Choosing N-representability conditions beyond P, Q and G: 7 electrons in 6 orbitals of the radical CC[SiH]([NH])O with its C1–C2 bond stretched to 2.60 Å

The radical C₂H₈NOSi (SMILES CC[SiH]([NH])O, with its heavy atoms numbered from the left), with its C1–C2 bond stretched from 1.50 to 2.60 Å. Bond lengths in Å: C2–H10 1.09. We keep 7 electrons in 6 atom-centred combinations of ROHF/6-31G orbitals of the doublet, and freeze the other 42. They are 1 = sp(C1→C2), 2 = sp(C2→C1), 3 = sp(C2→H10), 4 = s(H10), 5 = sp(N), 6 = p(N).

H = Σ h_pq E_pq + ½ Σ (pq|rs)(E_pq E_rs − δ_qr E_ps), where E_pq = a_p†a_q + b_p†b_q, and a and b annihilate up and down electrons. Our bounds are for this finite model, defined by these rounded integrals, with h_pq = h_qp, (pq|rs) = (qp|rs) = (rs|pq) and all others zero. Repulsion integrals under 2 were replaced by their mean field. All energies are in millihartree.
h11 = −1489, h22 = −2091, h33 = −2227, h44 = −1792, h55 = −2401, h66 = −2280, h12 = −66, h13 = −1, h14 = −8, h15 = −4, h16 = 3, h23 = −51, h24 = 8, h25 = 1, h26 = 11, h34 = −417, h36 = 26, h45 = 2, h46 = 9, h56 = −16
(11|11) = 595, (11|22) = 284, (11|33) = 233, (11|44) = 182, (11|55) = 129, (11|66) = 139, (22|22) = 604, (22|33) = 576, (22|44) = 354, (22|55) = 171, (22|66) = 192, (33|33) = 789, (33|44) = 491, (33|55) = 168, (33|66) = 190, (44|44) = 823, (44|55) = 135, (44|66) = 147, (55|55) = 712, (55|66) = 579, (66|66) = 635
(12|12) = 8, (23|23) = 58, (24|24) = 6, (26|26) = 2, (34|34) = 13, (36|36) = 2, (56|56) = 60
(11|12) = −13, (11|13) = −2, (11|15) = 3, (11|23) = 15, (11|24) = 9, (11|26) = −3, (11|34) = −2, (11|36) = 2, (11|56) = 4, (22|12) = −15, (22|23) = 23, (22|24) = 13, (22|25) = 2, (22|26) = −4, (22|34) = −13, (22|36) = 6, (22|46) = −3, (22|56) = 8, (33|12) = −25, (33|13) = 2, (33|14) = −3, (33|23) = 12, (33|25) = 2, (33|26) = 4, (33|34) = 3, (33|36) = 5, (33|56) = 8, (44|12) = −7, (44|13) = 3, (44|14) = −7, (44|23) = 2, (44|24) = −29, (44|26) = 5, (44|34) = 22, (44|46) = 5, (44|56) = 5, (55|15) = 4, (55|23) = −8, (55|24) = 2, (55|25) = 3, (55|26) = −2, (55|34) = −3, (55|36) = 2, (55|46) = −3, (55|56) = −4, (66|15) = 2, (66|23) = −9, (66|24) = 3, (66|25) = 2, (66|26) = −3, (66|34) = −4, (66|36) = 2, (66|46) = −3, (66|56) = −6
(12|34) = 2, (13|23) = −6, (23|26) = −2, (23|34) = 2, (23|36) = 2, (24|34) = −3

How cheaply can we bound the energy E of the lowest doublet to within 0.1? The variational 2-RDM (two-electron reduced density matrix) lower bound, or bootstrap, is a semidefinite program. Its unknowns are the one- and two-body moments (expectation values), and it minimizes ⟨H⟩ under conditions that the true state meets. The moments that it finds, the minimizer, need not be those of any state. They can be taken real, and averaged over spin rotations. For an open shell, averaging over rotations makes the program smaller but the bound weaker. We start with the sum rules ⟨N⟩ = 7, ⟨E_pq N⟩ = 7⟨E_pq⟩ and ⟨S²⟩ = ¾, and with ⟨O†O⟩ ≥ 0 for every O that removes two electrons (the P condition), adds two (Q) or moves one (G). At each step we try further conditions, going on to larger ones, up to a limit, if none gains much. We shortlist them by their results, and from that list keep the cheapest that meets the target, or else the cheapest that gains at least three quarters as much as the best.

For orbital 1, say, α1 = a1†a1, β1 = b1†b1, α1′ = 1 − α1, n1 = E11, m1 = 2 − n1, and S1 is its spin. A configuration lists the number of electrons in each orbital. The upper bound comes from a trial state, here the lowest doublet eigenvector, at −9725.660. Its main configurations, with their weights rounded down, are 111121 46.0%, 112021 20.9%, 110221 12.0%, 201121 6.0%, 021121 5.6%, 202021 3.5%. Numbers are computed in floating point unless they are called proved. Proved bounds are rounded outwards. Unproved energies and gains can be off by 1 in their last digit, as we round them so that they add up. Working uses the printed numbers, an expectation value given without working uses the unrounded moments, and a 0 may be a small number rounded.

Step 1. P, Q and G give −9727.795, which leaves a gap of 2.135. We show a few of the moments, rounded, in units of 10⁻⁴. We mostly pick ones that differ a lot from the trial state's, or that a test below depends on.
moment | meaning | trial state | minimizer
S1·S6 | spin correlation of sp(C1→C2) and p(N) | −104 | −287
S2·S3 | spin correlation of sp(C2→C1) and sp(C2→H10) | 190 | 282
S2·S6 | spin correlation of sp(C2→C1) and p(N) | 102 | 313
S3·S4 | spin correlation of sp(C2→H10) and s(H10) | −4325 | −4366
S3·S6 | spin correlation of sp(C2→H10) and p(N) | −13 | −71
E63 | an electron from sp(C2→H10) to p(N) | −550 | −593
E32² | a pair from sp(C2→C1) to sp(C2→H10) | −46 | −94
Against the trial state, the minimizer changes the terms of H that move no electrons by −3.64. Among the others, it saves most on moving an electron from sp(C2→H10) to p(N) (−0.45), then a pair from sp(C2→C1) to sp(C2→H10) (−0.28), then two electrons from sp(C1→C2) and sp(C2→C1) to sp(C2→H10) (−0.25).

Erdahl's T1 condition is ⟨O†O + OO†⟩ ≥ 0 for any sum O of products of three annihilators. The three-body terms cancel. T2 is like T1, but for products of a creator followed by two annihilators. The negative eigenvalues of the whole T1 matrix, over spin orbitals, add up to −968 in those units, with most weight on products of the orbitals 126 (14%), 346 (14%), 234 (10%) and 134 (7%). Those of T2 add up to −3856, led by 6†12 (4%), 1†34 (4%), 2†34 (4%) and 3†12 (4%).

To find the numbered tests, we scan thousands of simple inequalities at the minimizer, and pick a few that it breaks, favouring short ones with a large estimated gain.

(1) This tests the amplitude for moving an electron from s(H10) to p(N) with the T2 operators u = b3†a3a4, v = b2†a2a4 and w = b3†a3a6, writing (u,v) for ⟨u†v + vu†⟩.
(u,u) = ⟨α3β3′α4 + α3′β3α4′⟩ = ⟨β3 − α3β3 + α3α4 − β3α4⟩ = 5593 − 2673 + 9 − 2919 = 10
(v,v) = ⟨α2β2′α4 + α2′β2α4′⟩ = ⟨β2 − α2β2 + α2α4 − β2α4⟩ = 4920 − 950 + 2118 − 2305 = 3783
(w,w) = ⟨α3β3′α6 + α3′β3α6′⟩ = ⟨β3 − α3β3 + α3α6 − β3α6⟩ = 5593 − 2673 + 2774 − 2822 = 2872
(u,v) = ⟨−a2†b3†b2a3⟩ = 188
(u,w) = ⟨a6†a4α3 − a6†a4β3⟩ = 101 − (−36) = 137
(v,w) = 0
For O = 20u − v − w, (O,O) = 400(10) + 3783 + 2872 − 40(188) − 40(137) + 2(0) = −2345, which is impossible. The trial state gives 2837. Mixing in 2345/5182 ≈ 45% of the trial state would repair it, so alone it can close at most that much of the gap.

Braces limit O to some orbitals. Three sets in braces give the orbitals for each of O's three factors. We can ask that a few orbitals have a positive reduced density matrix, with only the electron numbers and spins that the other orbitals can complete. Its higher moments are new unknowns, shared with any other condition on those orbitals.
A condition's cost is its number of Lagrange multipliers: one for an equation or inequality, and r(r + 1)/2 for each spin block with r rows, which makes 2034 for P, Q and G. Its least eigenvalue is that of its matrix at the current minimizer, in the moments' units, with a row for each distinct product of operators. Its gain is the rise in the bound when we add it and solve again. A density matrix has a row for each allowed state. Higher moments are chosen to make the least eigenvalue as large as possible, even where kept conditions share them.
To search for good orbitals for a type of condition, we estimate the gains of many choices, solve with up to three of the most promising, and list the best. Other candidates may just take the orbitals of a numbered test. In all we solve with 17 conditions, and list 7.
condition | cost | least eigenvalue | gain
(1) alone | 1 | – | 0.123
(1) with any coefficients | 6 | −6.6 | 0.125
density matrix of {1,2} | 15 | 0.11 | 0.000
T1 on {2,3,4} | 37 | −16 | 0.136
T2 on {1,2} | 39 | 9.1 | 0.000
T2 on {1,2,3}†{3}{3,4,6} | 141 | −29 | 0.298
T1 on {3}{1,2,3}{1,2,4,6} | 151 | −31 | 0.770
We keep T1 on {3}{1,2,3}{1,2,4,6}, and the gap falls to 1.365.

Step 2.
moment | meaning | trial state | minimizer
S1·S6 | spin correlation of sp(C1→C2) and p(N) | −104 | −382
S2·S4 | spin correlation of sp(C2→C1) and s(H10) | −201 | −243
S2·S6 | spin correlation of sp(C2→C1) and p(N) | 102 | 481
S3·S6 | spin correlation of sp(C2→H10) and p(N) | −13 | −108
E63 | an electron from sp(C2→H10) to p(N) | −550 | −640

The negative eigenvalues of T1 add up to −766, led by 126 (27%), 346 (19%), 234 (8%) and 134 (5%). Those of T2 add up to −2828, led by 6†12 (8%), 6†34 (5%), 2†26 (5%) and 1†16 (4%).

(2) This tests the spins and occupations of sp(C1→C2), sp(C2→C1) and p(N) with the T2 operators u = b2†a1a2, v = b4†a1a4 and w = b6†a1a6.
(u,u) = ⟨α1α2β2′ + α1′α2′β2⟩ = ⟨β2 + α1α2 − α1β2 − α2β2⟩ = 4935 + 15 − 3965 − 967 = 18
(v,v) = ⟨α1α4β4′ + α1′α4′β4⟩ = ⟨β4 + α1α4 − α1β4 − α4β4⟩ = 4393 + 2248 − 2105 − 1482 = 3054
(w,w) = ⟨α1α6β6′ + α1′α6′β6⟩ = ⟨β6 + α1α6 − α1β6 − α6β6⟩ = 5019 + 2414 − 2668 − 45 = 4720
(u,v) = ⟨−a2†b4†b2a4⟩ = −162
(u,w) = ⟨−a2†b6†b2a6⟩ = 321
(v,w) = ⟨−a4†b6†b4a6⟩ = 3
For O = 19u + v − w, (O,O) = 361(18) + 3054 + 4720 + 38(−162) − 38(321) − 2(3) = −4088, which is impossible. The trial state gives 3731. So alone it can close at most 4088/7819 ≈ 52% of the gap.

(3) X = α3 + α4 + α6 − 1 takes integer values, so X(X − 1) ≥ 0.
⟨½X(X − 1)⟩ = ⟨1 − α3 − α4 − α6 + α3α4 + α3α6 + α4α6⟩ = 10000 − 5587 − 4393 − 5019 + 9 + 2760 + 2203 = −27, which is impossible. The trial state gives 7.8. So alone it can close at most 27/34.8 ≈ 78% of the gap.

We solve with 19 conditions, and list 10.
condition | cost | least eigenvalue | gain
(3) alone | 1 | – | 0.012
(2) alone | 1 | – | 0.036
(2) with any coefficients | 6 | −13 | 0.037
(3) for every choice of orbitals | 20 | – | 0.012
T1 on {2,3,4} | 37 | −4.6 | 0.084
T2 on {1,2} | 39 | 17 | 0.000
density matrix of {2,3,4} | 104 | −0.43 | 0.145
T2 on {1,2,3}†{3}{3,4,6} | 141 | 2.1 | 0.000
T2 on {1,3,4,6}†{1,2}{1,2} | 146 | −86 | 0.062
T1 on {3,4}{2,3,4}{2,3,6} | 146 | −31 | 0.356
The last addition has cut the gain of T2 on {1,2,3}†{3}{3,4,6} from 0.298 to 0.000. We keep T1 on {3,4}{2,3,4}{2,3,6}, and the gap falls to 1.009.

Step 3.
moment | meaning | trial state | minimizer
S1·S6 | spin correlation of sp(C1→C2) and p(N) | −104 | −362
S2·S6 | spin correlation of sp(C2→C1) and p(N) | 102 | 375
E63 | an electron from sp(C2→H10) to p(N) | −550 | −604
E32² | a pair from sp(C2→C1) to sp(C2→H10) | −46 | −98
E42m2 | an electron from sp(C2→C1) to s(H10), times holes in sp(C2→C1) | −222 | −239

The negative eigenvalues of T1 add up to −452, led by 126 (16%), 346 (10%), 234 (8%) and 123 (6%). Those of T2 add up to −1881, led by 2†12 (5%), 6†12 (5%), 1†12 (4%) and 1†34 (4%).

(4) This tests the spins and occupations of sp(C1→C2), sp(C2→C1) and p(N) with the T2 operators u = b2†a1a2, v = b4†a1a2, w = b4†a1a4 and x = b6†a1a6.
(u,u) = ⟨α1α2β2′ + α1′α2′β2⟩ = ⟨β2 + α1α2 − α1β2 − α2β2⟩ = 12
(v,v) = ⟨α1α2β4′ + α1′α2′β4⟩ = ⟨β4 + α1α2 − α1β4 − α2β4⟩ = 6
(w,w) = ⟨α1α4β4′ + α1′α4′β4⟩ = ⟨β4 + α1α4 − α1β4 − α4β4⟩ = 3036
(x,x) = ⟨α1α6β6′ + α1′α6′β6⟩ = ⟨β6 + α1α6 − α1β6 − α6β6⟩ = 4736
(u,v) = ⟨b4†b2 − b4†b2α1 − b4†b2α2⟩ = −5
(u,w) = ⟨−a2†b4†b2a4⟩ = −140
(u,x) = ⟨−a2†b6†b2a6⟩ = 250
(v,w) = ⟨a4†a2α1 − a4†a2β4⟩ = 19
(v,x) = ⟨−a6†b4†b6a2⟩ = 7
(w,x) = ⟨−a4†b6†b4a6⟩ = 37
For O = 20u + 5v + w − x, (O,O) = 400(12) + 25(6) + 3036 + 4736 + 200(−5) + 40(−140) − 40(250) + 10(19) − 10(7) − 2(37) = −3832, which is impossible. The trial state gives 3908. So alone it can close at most 3832/7740 ≈ 50% of the gap.

Doublet or quartet limits O to that spin.
We solve with 21 conditions, and list 10.
condition | cost | least eigenvalue | gain
(4) alone | 1 | – | 0.013
(4) with any coefficients | 10 | −9.4 | 0.018
density matrix of {1,2} | 15 | 0.65 | 0.000
T1 on {1,2,6} | 37 | −33 | 0.029
T2 on {3,4}†{1,2}{1,2} | 39 | −3.0 | 0.007
T2 on {1,2} | 39 | 11 | 0.000
density matrix of {1,2,3} | 104 | −1.0 | 0.145
T1 on {1,2,3,4} | 220 | −14 | 0.130
quartet T2 on {1,2,3,4} | 300 | −13 | 0.081
T1 on {2,4}{1,2,4}{1,3,4,6} | 328 | −30 | 0.294
We keep T1 on {2,4}{1,2,4}{1,3,4,6}, and the gap falls to 0.715.

Step 4.
moment | meaning | trial state | minimizer
S1·S6 | spin correlation of sp(C1→C2) and p(N) | −104 | −229
S2·S6 | spin correlation of sp(C2→C1) and p(N) | 102 | 228
S3·S6 | spin correlation of sp(C2→H10) and p(N) | −13 | −54
E63 | an electron from sp(C2→H10) to p(N) | −550 | −606
E32² | a pair from sp(C2→C1) to sp(C2→H10) | −46 | −69
Against the trial state, the minimizer changes the terms of H that move no electrons by −0.64. Among the others, it saves most on moving an electron from sp(C2→H10) to p(N) (−0.54).

The negative eigenvalues of T1 add up to −235, led by 126 (12%), 234 (9%), 346 (7%) and 134 (6%). Those of T2 add up to −889, led by 2†34 (4%), 1†12 (4%), 2†12 (4%) and 6†12 (4%).

T2′ extends T2 by letting each of its two squares add its own single annihilators, on any of the same orbitals, to O.
We solve with 22 conditions, and list 9.
condition | cost | least eigenvalue | gain
T2 on {1,2} | 39 | 12 | 0.000
density matrix of {1,2,3} | 104 | −0.40 | 0.074
T1 on {1,3,4,6} | 220 | −5.6 | 0.040
density matrices of {1,2,3}, {1,2,6} and {3,4,6} | 312 | −2.0 | 0.108
T2 on {2}†{1,2,3,4}{2,3,4,6} | 331 | −1.2 | 0.013
density matrices of {1,2,3}, {1,2,4}, {1,2,6} and {3,4,6} | 416 | −2.0 | 0.109
quartet T2 on {2,4,6}†{1,3,4,6}{2,3,4,6} | 465 | −3.3 | 0.088
T2′ on {3,4,6} | 606 | −3.8 | 0.015
T1 on {1,2,3,4,6} | 875 | −28 | 0.409
We keep T1 on {1,2,3,4,6}, and the gap falls to 0.306.

Step 5.
moment | meaning | trial state | minimizer
S1·S3 | spin correlation of sp(C1→C2) and sp(C2→H10) | −203 | −211
S1·S6 | spin correlation of sp(C1→C2) and p(N) | −104 | −197
S2·S6 | spin correlation of sp(C2→C1) and p(N) | 102 | 196
E25 | an electron from sp(N) to sp(C2→C1) | −118 | −149
E63 | an electron from sp(C2→H10) to p(N) | −550 | −566

The negative eigenvalues of T1 add up to −19, led by 126 (11%), 134 (10%), 122 (5%) and 345 (5%). Those of T2 add up to −203, led by 1†12 (10%), 2†12 (9%), 1†22 (6%) and 2†11 (6%).

We solve with 10 conditions, and list 5.
condition | cost | least eigenvalue | gain
density matrices of {1,2,3}, {1,2,4}, {1,2,6} and {3,4,6} | 416 | −0.21 | 0.041
T2 on {1,2,3} | 423 | 2.0 | 0.000
T1 on {1,3,4}{2,3,4}{1,2,4,5} | 650 | −1.0 | 0.012
density matrix of {1,2,3,6} | 846 | −0.13 | 0.124
T1 on {1,2,3,4,5} | 875 | −1.1 | 0.013
We keep the density matrix of {1,2,3,6}, and the gap falls to 0.182.

Step 6. The unit is now 10⁻⁵.
moment | meaning | trial state | minimizer
S1·S6 | spin correlation of sp(C1→C2) and p(N) | −1037 | −1165
S2·S6 | spin correlation of sp(C2→C1) and p(N) | 1016 | 1144
S4·S6 | spin correlation of s(H10) and p(N) | 134 | 203
E63 | an electron from sp(C2→H10) to p(N) | −5505 | −5648
E65 | an electron from sp(N) to p(N) | 401 | 540

The negative eigenvalues of T1 add up to −167, led by 134 (13%), 345 (8%), 234 (7%) and 445 (6%).

We solve with 8 conditions, and list 5.
condition | cost | least eigenvalue | gain
density matrices of {1,2,4} and {1,2,5} | 208 | −0.05 | 0.002
T1 on {2,3,4,5} | 220 | −2.2 | 0.000
T1 on {2,3}{3,6}{2,3,4,5} | 238 | −0.72 | 0.001
density matrices of {1,2,3}, {1,2,4}, {1,2,6} and {3,4,6} | 416 | −0.05 | 0.002
density matrix of {2,3,4,6} | 846 | −0.46 | 0.097
We keep the density matrix of {2,3,4,6}, and the gap falls to 0.085.

These six additions cost 3192, and meet the target. Leaving out each addition in turn would lose 0.000, 0.000, 0.000, 0.022, 0.129 and 0.097. So T1 on {2,4}{1,2,4}{1,3,4,6}, the costliest that the target can spare, could now be dropped, which would save 328 and leave a gap of 0.085. For comparison, P, Q and G would leave 0.257 with all of T1 at a cost of 2695, or 0.031 with all of T2′ at a cost of 30201.

For the member of the multiplet with Sz = S, which S₊ annihilates, instead of the average over rotations, P, Q and G alone would cost 5772 and leave an energy gap of 1.732.

For the conditions that we kept, the Lagrange multipliers write H as a constant plus terms with nonnegative expectation values (a sum-of-squares certificate, too long to print). Rounding them and the trial state, checking in exact arithmetic and rounding the result outwards proves −9725.746 ≤ E ≤ −9725.660.
Evaluating the certificate in the trial state shows where the remaining gap is, rounded so as to add up: 0.005 in P, 0.024 in Q, 0.030 in G, 0.013 in T1 on {1,2,3,4,6}, 0.008 in the density matrix of {1,2,3,6} and 0.005 in the density matrix of {2,3,4,6}. The other conditions have under 0.001 each.